The dipole moment μ_z of HCPH⁺ from density matrices under an energy cap

HCPH⁺ is linear, in the order H–C–P–H′ along z. It has C–H = 1.09 Å, C–P = 1.52 Å and P–H′ = 1.41 Å. Ĥ is the Coulomb Hamiltonian of 8 electrons (14 more are frozen) in 9 orbitals: 6σ² 7σ² 2π⁴ of Hartree–Fock (RHF) in cc-pVDZ, and the 5 virtual combinations closest to the STO-3G space. Its rounded integrals define a finite-basis problem, not the continuum one. Energies are in mEh, with totals counted from E(RHF) = −379.325 Eh. The Fock levels are 6σ −1031 (35% on P), 7σ −915 (38% on C), 2π −662 (55% on P), 8σ −101 (42% on H′), 3π −72 (54% on C), 9σ 294 (45% on H) and 10σ 652 (43% on P). Percentages are uncertified weights of orbitals on atoms and, below, of vectors in excitations i → a of the RHF determinant (only the largest are listed).

ψ is the lowest of 1436 ¹A₁ states (in C₂v), and A is the dipole moment μ_z, Σqz over all charges q, about the centre of nuclear charge (in D). Operators are projected on these states. Enclose ⟨A⟩ in ψ by semidefinite programs over the 570 elements of the one- and two-electron density matrices, given the electron number N, the spin S and an upper bound U on the energy. Bounds are rounded outwards. Widths are taken from the printed bounds; other table entries, intermediate steps and diagnostics use unrounded values.

The one-electron matrix of A has the rounded eigenvalues −9.13, −4.09, −1.96 (×2), 1.42, 5 (×2), 6.26, 10.81, and the frozen electrons add −7.56. Filling the unrounded ones from either end with 4 pairs gives A₋ = −41.9 ≤ A ≤ A₊ = 46.6. Shell by shell, RHF gives −7.563 (frozen electrons) + 2×0.225 (6σ) + 2×1.708 (7σ) + 4×1.325 (2π) ≈ 1.60. Every state has ⟨O†O⟩ ≥ 0 for O ~ aa (D), a†a† (Q) and a†a (G), and ⟨O†O + OO†⟩ ≥ 0 for aaa (T1) and a†aa (T2). For O ~ a†a that keep its spin and spatial symmetry, the eigenstate ψ also obeys 12 Brillouin equations ⟨[Ĥ, O]⟩ = 0 (B) and, being the lowest, stability, ⟨[O†, [Ĥ, O]]⟩ ≥ 0 (St). So ⟨A⟩ lies between the extremes of A over all density matrices that pass these tests and have ⟨Ĥ⟩ ≤ U; no gap is needed. With U = −116.51, from full CI, verified dual solutions give these intervals, whose widths are in units of 0.122, the distance from RHF's 1.604 to the uncertified true 1.726:
conditions | largest block | seconds | energy ≥ | ⟨A⟩ | width
D and occupations ≤ 2 | 21 | 0.75 | −2591 | [−25.0, 26.1] | 420
DQ | 21 | 1.0 | −1154 | [−15.0, 17.0] | 260
DQG | 33 | 2.4 | −137 | [−0.9, 4.4] | 43
DQG + B | 33 | 2.3 | −137 | [0.9, 2.4] | 12
DQG + T1 + T2 | 245 | 94 | −117.6 | [1.1, 2.4] | 11
DQG + T1 + T2 + B | 245 | 85 | −117.6 | [1.58, 1.86] | 2.3

B removes 72% of the DQG width. It cannot raise the energy bound, since the relaxed set is closed under orbital rotations. T1 and T2 take the distance from that bound to U from 20.49 to 1.09, for which a square-root law predicts a width of 5.3×√(1.09/20.49) ≈ 1.2; it is 1.3. Keeping occupations between 0 and 2, DQG + B gives [0.3, 2.8] without D, [0.5, 2.6] without Q and [−11.4, 13.5] without G.

On states of this N and S, with the squares O†O sorted by O's spin, the DQG certificates read, with rounded multipliers, A + 0.9 ⪰ 0.0660(U − Ĥ) + squares, whose mean in ψ includes 59% from singlet G, 13% from triplet G and 11% from singlet D; and 4.4 − A ⪰ 0.0649(U − Ĥ) + squares, whose mean in ψ includes 60% from singlet G, 14% from triplet G and 13% from singlet D. DQG's extreme one-electron density matrices (uncertified) differ most in:
element | of A | at the minimum | in ψ | at the maximum
7σ–8σ | 3.36 | −0.158 | −0.027 | 0.092
2π–3π | 3.48 | −0.080 | 0.013 | 0.109
6σ–9σ | 1.34 | −0.060 | −0.003 | 0.046
7σ–9σ | 1.35 | −0.013 | 0.020 | 0.073
The minimum has |⟨[Ĥ, O]⟩| = 220 for the rotation of 7σ into 8σ, and a violated doublet T2 condition, led by a†(3π) a(3π) a(2π). The maximum has |⟨[Ĥ, O]⟩| = 210 for the rotation of 7σ into 8σ, and a violated doublet T2 condition, led by a†(6σ) a(6σ) a(3π).

Looser caps give these intervals, beside the extremes over genuine states under the same cap:
cap U | all ¹A₁ states (uncertified) | DQG | DQG + B | DQG + B + St
none | – | [−41.9, A₊] | [−38.5, 41.0] | [−16.3, 19.4]
0 (RHF) | [−4.7, 8.1] | [−5.3, 8.6] | [−1.1, 3.9] | [−1.1, 3.9]
−106.9 (CISD) | [−0.1, 3.6] | [−1.5, 5.0] | [0.7, 2.6] | [0.7, 2.6]
−116.51 (full CI) | [1.698, 1.753] | [−0.9, 4.4] | [0.9, 2.4] | [0.9, 2.4]

Under the RHF and CISD caps, DQG + B gives a narrower interval than perfect knowledge of which density matrices belong to states would. With no cap, B and St leave 40% of DQG's interval, and B alone 90%. Every interval contains the RHF value, 1.604, so the direction of the correlation shift is not decided. ⟨A⟩ is positive, as DQG + B is the first to prove.